N-representability conditions along a potential curve: starting from 6 electrons in 6 orbitals of Co(CH₂)₂⁻

We compare three geometries.
A. Co(CH₂)₂⁻, bent to 120°. Its heavy atoms lie in the xy plane. Bond lengths in Å: C5–H7 1.09.
B. Co(CH₂)₂⁻, bent to 120°, with its C5–H6 and C5–H7 bonds stretched from 1.09 to 1.25 Å. Its heavy atoms lie in the xy plane.
C. Co(CH₂)₂⁻, bent to 120°, with its C5–H6 and C5–H7 bonds stretched from 1.09 to 1.50 Å. Its heavy atoms lie in the xy plane.

We keep 6 electrons in 6 localized ROHF/def2-SVP orbitals of the quintet, and freeze the other 38. Filled in the mean field: 1 = σ(C5–H7). Half filled: 2 = dxz(Co), 3 = dyz(Co), 4 = dx²−y²(Co), 5 = p(C2) − p(C5). Empty: 6 = σ*(C5–H7).

H = Σ h_pq E_pq + ½ Σ (pq|rs)(E_pq E_rs − δ_qr E_ps), where E_pq = a_p†a_q + b_p†b_q, and a and b annihilate up and down electrons. Our bounds are for this finite model, defined by these rounded integrals, with h_pq = h_qp, (pq|rs) = (qp|rs) = (rs|pq) and all others zero. Repulsion integrals under 10 were replaced by their mean field. All energies are in millihartree. H leaves out the nuclear repulsion and the frozen electrons' energy, which change with the geometry, so only the gaps can be compared between geometries. Each integral is given at A/B/C.
h11 = −2079/−1922/−1722, h22 = −2946/−2934/−2921, h33 = −2943/−2931/−2918, h44 = −2798/−2784/−2767, h55 = −1560/−1535/−1506, h66 = −1232/−1296/−1351, h12 = −28/−39/−44, h13 = 51/57/64, h14 = −4/−21/−47, h15 = −12/−13/−15, h16 = −143/−154/−161, h26 = 28/29/34, h36 = −33/−36/−40, h45 = 58/58/60, h46 = 0/−1/−4, h56 = −27/−22/16
(11|11) = 673/615/536, (11|22) = 228/221/213, (11|33) = 231/224/216, (11|44) = 228/221/214, (11|55) = 300/285/268, (11|66) = 626/586/526, (22|22) = 985/985/984, (22|33) = 907/906/905, (22|44) = 851/849/845, (22|55) = 317/315/310, (22|66) = 236/233/233, (33|33) = 982/981/978, (33|44) = 847/845/842, (33|55) = 318/316/311, (33|66) = 240/237/236, (44|44) = 860/858/851, (44|55) = 314/313/309, (44|66) = 236/234/234, (55|55) = 353/353/354, (55|66) = 306/299/297, (66|66) = 635/609/569
(15|15) = 19/16/14, (16|16) = 148/150/150, (23|23) = 38/38/38, (24|24) = 34/34/34, (34|34) = 35/35/35, (56|56) = 13/13/14
(11|12) = −10/0/0, (11|13) = 19/18/15, (11|16) = 0/0/−17, (11|36) = −10/−11/−11, (11|45) = −29/−28/−26, (11|56) = 13/15/21, (22|12) = 14/14/16, (22|13) = −23/−25/−26, (22|14) = 0/0/15, (22|16) = 31/34/38, (22|26) = −17/−18/−20, (22|36) = 29/31/34, (22|56) = 0/0/−15, (33|12) = 12/13/14, (33|13) = −25/−27/−29, (33|14) = 0/10/16, (33|16) = 32/35/39, (33|26) = −15/−16/−18, (33|36) = 32/34/37, (33|56) = 0/0/−15, (44|12) = 11/12/13, (44|13) = −21/−22/−24, (44|14) = 0/10/15, (44|16) = 32/35/40, (44|26) = −14/−14/−17, (44|36) = 26/28/30, (44|56) = 0/0/−15, (55|15) = 11/12/15, (55|16) = 53/56/61, (66|13) = 16/15/12, (66|16) = 0/11/21, (66|36) = −10/−11/−10, (66|45) = −30/−29/−30, (66|56) = 0/10/13
(15|16) = 0/11/15, (15|56) = 11/10/0, (16|45) = 0/0/−10, (16|56) = 0/−11/−13

We want one set of conditions that bounds the energy E of the lowest quintet well at all three geometries. Which are needed where? The variational 2-RDM (two-electron reduced density matrix) lower bound, or bootstrap, is a semidefinite program. Its unknowns are the one- and two-body moments (expectation values), and it minimizes ⟨H⟩ under conditions that the true state meets. The moments that it finds, the minimizer, need not be those of any state. They can be taken real, and averaged over spin rotations. For an open shell, averaging over rotations makes the program smaller but the bound weaker. We start with the sum rules ⟨N⟩ = 6, ⟨E_pq N⟩ = 6⟨E_pq⟩ and ⟨S²⟩ = 6, and with ⟨O†O⟩ ≥ 0 for every O that removes two electrons (the P condition), adds two (Q) or moves one (G). At each step we try further conditions, going on to larger ones, up to a limit, if none gains much. We shortlist them by their results, and from that list keep the cheapest that lowers the largest gap at least nine tenths as much as the best.

For orbital 1, say, α1 = a1†a1, β1 = b1†b1, α1′ = 1 − α1, S1 is its spin, and z1, s1 and d1 project on zero, single and double occupation. Numbers are computed in floating point unless they are called proved. Proved bounds are rounded outwards. Unproved energies and gains can be off by 1 in their last digit, as we round them so that they add up. Working uses the printed numbers, an expectation value given without working uses the unrounded moments, and a 0 may be a small number rounded.

The upper bounds come from trial states. Their main configurations are given as the number of electrons in each orbital, with their weights rounded down.
At A, the lowest quintet eigenvector is at −8342.952, with 211110 99.2%, 011112 0.72%, 111111 0.03%.
At B, the lowest quintet eigenvector is at −8107.059, with 211110 98.7%, 011112 1.1%, 111111 0.06%.
At C, the lowest quintet eigenvector is at −7820.868, with 211110 97.5%, 011112 2.3%, 011121 0.04%, 111102 0.02%.

Step 1. P, Q and G leave gaps of 0.425, 0.668 and 1.090.

We look at A. We show a few of the moments, rounded, in units of 10⁻⁴. We mostly pick ones that differ a lot from the trial state's, or that a test below depends on.
moment | meaning | trial state | minimizer
z1 | σ(C5–H7) empty | 73 | 78
S1·S5 | spin correlation of σ(C5–H7) and orbital 5 | −2 | 34
S3·S6 | spin correlation of dyz(Co) and σ*(C5–H7) | 1 | −92
S4·S6 | spin correlation of dx²−y²(Co) and σ*(C5–H7) | 1 | 35
S5·S6 | spin correlation of orbital 5 and σ*(C5–H7) | −2 | 32
E63 | an electron from dyz(Co) to σ*(C5–H7) | −17 | −25
E61² | a pair from σ(C5–H7) to σ*(C5–H7) | −1697 | −1739
Against the trial state, the minimizer changes the terms of H that move no electrons by +0.71. Among the others, it saves most on moving a pair from σ(C5–H7) to σ*(C5–H7) (−0.63), then an electron from dyz(Co) to σ*(C5–H7) (−0.21).

To find the numbered tests, we scan thousands of simple inequalities at the minimizer, and pick a few that it breaks, favouring short ones with a large estimated gain.

(1) X = β1′ + β5 − α1′ takes integer values, so X(X − 1) ≥ 0.
⟨½X(X − 1)⟩ = ⟨α1′ − α1′β1′ − α1′β5 + β1′β5⟩ = 79 − 78 − 51 + 29 = −21, which is impossible. The trial state gives 3.5.

We look at B.
moment | meaning | trial state | minimizer
d6 | σ*(C5–H7) doubly occupied | 121 | 128
S1·S5 | spin correlation of σ(C5–H7) and orbital 5 | −3 | 56
S3·S6 | spin correlation of dyz(Co) and σ*(C5–H7) | 1 | −116
S5·S6 | spin correlation of orbital 5 and σ*(C5–H7) | −3 | 53
E61² | a pair from σ(C5–H7) to σ*(C5–H7) | −2173 | −2234
Against the trial state, the minimizer changes the terms of H that move no electrons by +1.11. Among the others, it saves most on moving a pair from σ(C5–H7) to σ*(C5–H7) (−0.93), then an electron from dyz(Co) to σ*(C5–H7) (−0.34).

(2) The spin of orbital 5 can couple to σ*(C5–H7) only while that holds one electron, and S5·S6 is −¾ in a singlet and ¼ in a triplet. So S5·S6 ≤ ¼ s6.
⟨¼ s6 − S5·S6⟩ = ¼(10) − 53 = −50.5, which is impossible. The trial state gives 4.9.

We look at C.
moment | meaning | trial state | minimizer
z1 | σ(C5–H7) empty | 240 | 259
S1·S2 | spin correlation of σ(C5–H7) and dxz(Co) | 1 | 111
S1·S5 | spin correlation of σ(C5–H7) and orbital 5 | 0 | 110
S4·S5 | spin correlation of dx²−y²(Co) and orbital 5 | 2498 | 2148
E61² | a pair from σ(C5–H7) to σ*(C5–H7) | −3031 | −3132
Against the trial state, the minimizer changes the terms of H that move no electrons by +1.79. Among the others, it saves most on moving a pair from σ(C5–H7) to σ*(C5–H7) (−1.51).

(3) The spin of dxz(Co) can couple to σ(C5–H7) only while that holds one electron. So S1·S2 ≤ ¼ s1.
⟨¼ s1 − S1·S2⟩ = ¼(12) − 111 = −108, which is impossible. The trial state gives 0.5.

(4) X = α1′ + α5 + β6 − β1′ − α6 takes integer values, so X(X − 1) ≥ 0.
⟨½X(X − 1)⟩ = ⟨β1′ + α6 − α1′β1′ + α1′α5 − β1′α5 − α1′α6 + β1′α6 + α1′β6 − β1′β6 − α5α6 + α5β6 − α6β6⟩ = 265 + 262 − 259 + 93 − 166 − 259 + 259 + 259 − 259 − 162 + 91 − 256 = −132, which is impossible. The trial state gives 4.

Erdahl's T2 condition is ⟨O†O + OO†⟩ ≥ 0 for any sum O of products of a creator followed by two annihilators. The three-body terms cancel. Braces limit O to some orbitals. Three sets in braces give the orbitals for each of O's three factors. Doublet or quartet limits O to that spin. We can ask that a few orbitals have a positive reduced density matrix, with only the electron numbers and spins that the other orbitals can complete. Its higher moments are new unknowns, shared with any other condition on those orbitals.
A condition's cost is its number of Lagrange multipliers: one for an equation or inequality, and r(r + 1)/2 for each spin block with r rows, which makes 2034 for P, Q and G. Its gain is the rise in the bound when we add it and solve again.
To search for good orbitals for a type of condition, we estimate the gains of many choices at one geometry, solve with up to three of the most promising, and list the best at that geometry. Other candidates may just take the orbitals of a numbered test. In all we solve with 15 conditions, and list 10.
condition | cost | gain at A | gain at B | gain at C | largest gap
(2) alone | 1 | 0.072 | 0.110 | 0.181 | 0.909
(3) alone | 1 | 0.005 | 0.012 | 0.015 | 1.075
density matrix of {1,5} | 13 | 0.119 | 0.130 | 0.187 | 0.903
(2) for every choice of orbitals | 30 | 0.217 | 0.320 | 0.535 | 0.555
quartet T2 on {2,3,6} | 45 | 0.037 | 0.052 | 0.015 | 1.075
T2 on {1,6}†{5}{1,6} | 46 | 0.224 | 0.276 | 0.337 | 0.753
density matrix of {1,5,6} | 49 | 0.336 | 0.455 | 0.566 | 0.524
(4) for every choice of orbitals | 60 | 0.175 | 0.242 | 0.408 | 0.682
quartet T2 on {4,6}†{1,3,6}{2,3,6} | 78 | 0.037 | 0.057 | 0.028 | 1.062
density matrix of {1,4,5,6} | 141 | 0.375 | 0.555 | 0.902 | 0.188
We keep the density matrix of {1,4,5,6}, and the gaps become 0.050, 0.113 and 0.188.

Step 2. The largest gap is at C. The unit is now 10⁻⁵.
moment | meaning | trial state | minimizer
S1·S2 | spin correlation of σ(C5–H7) and dxz(Co) | 8 | 1032
S2·S6 | spin correlation of dxz(Co) and σ*(C5–H7) | 12 | −132
S3·S6 | spin correlation of dyz(Co) and σ*(C5–H7) | 11 | −968
E63 | an electron from dyz(Co) to σ*(C5–H7) | −320 | −530
E31E12 | electrons from σ(C5–H7) to dyz(Co) and from dxz(Co) to σ(C5–H7) | −2 | −522

(5) This tests the amplitude for moving an electron from dxz(Co) to dyz(Co) with the T2 operators u = b1†a1b2 and v = b1†a1b3, writing (u,v) for ⟨u†v + vu†⟩.
(u,u) = ⟨α1β1′β2 + α1′β1β2′⟩ = ⟨α1′ − α1′β1′ − α1′β2 + β1′β2⟩ = 2476 − 2426 − 1595 + 907 = −638, which is already impossible
(v,v) = ⟨α1β1′β3 + α1′β1β3′⟩ = ⟨α1′ − α1′β1′ − α1′β3 + β1′β3⟩ = 2476 − 2426 − 1281 + 1194 = −37, which is already impossible
(u,v) = ⟨−b3†b2α1′ + b3†b2β1′⟩ = −150 + (−55) = −205
For O = 3u + v, (O,O) = 9(−638) + (−37) + 6(−205) = −7009, which is impossible. The trial state gives 200.

(6) The spin of σ*(C5–H7) can't pair fully with dxz(Co) and dyz(Co) at once. They have spin j ≤ 1, and its product with a spin ½ is at least −(j + 1)/2. So S6·(S2 + S3) ≥ −s6.
⟨s6 + S2·S6 + S3·S6⟩ = 103 + (−132) + (−968) = −997, which is impossible. The trial state gives 92.

T2′ extends T2 by letting each of its two squares add its own single annihilators, on any of the same orbitals, to O.
We solve with 14 conditions, and list 8.
condition | cost | gain at A | gain at B | gain at C | largest gap
(6) alone | 1 | 0.000 | 0.002 | 0.015 | 0.173
T2 on {1}†{1}{2,3} | 13 | 0.012 | 0.016 | 0.027 | 0.161
T2 on {2,3,5}†{1}{6} | 27 | 0.024 | 0.051 | 0.095 | 0.093
quartet T2 on {1,3,6} | 45 | 0.010 | 0.019 | 0.049 | 0.139
density matrix of {2,3,6} | 49 | 0.018 | 0.034 | 0.066 | 0.122
(6) for every choice of orbitals | 60 | 0.009 | 0.015 | 0.030 | 0.158
T2′ on {3,6} | 81 | 0.004 | 0.008 | 0.026 | 0.162
density matrices of {1,2,3} and {2,3,6} | 98 | 0.033 | 0.056 | 0.102 | 0.086
We keep T2 on {2,3,5}†{1}{6}, and the gaps become 0.026, 0.062 and 0.093.

T1 is like T2, but for products of three annihilators.
The non-parallelity error, the largest gap less the smallest, has gone from 0.665 to 0.067. For comparison, P, Q and G would leave 0.015, 0.029 and 0.025 with all of T1 at a cost of 2695, or 0.000, 0.000 and 0.000 with all of T2′ at a cost of 30201.

For the member of the multiplet with Sz = S, which S₊ annihilates, instead of the average over rotations, P, Q and G alone would cost 5772 and leave an energy gap of 0.000 at A, 0.000 at B and 0.000 at C.

For the conditions that we kept, the Lagrange multipliers write H as a constant plus terms with nonnegative expectation values (a sum-of-squares certificate, too long to print). Rounding them and the trial states, checking in exact arithmetic and rounding the result outwards proves −8342.978 ≤ E(A) ≤ −8342.951, −8107.121 ≤ E(B) ≤ −8107.058 and −7820.962 ≤ E(C) ≤ −7820.868.
Evaluating the certificate in the trial state shows where the remaining gap at C is, rounded so as to add up: 0.007 in P, 0.019 in Q, 0.060 in G, 0.005 in the density matrix of {1,4,5,6} and 0.002 in T2 on {2,3,5}†{1}{6}.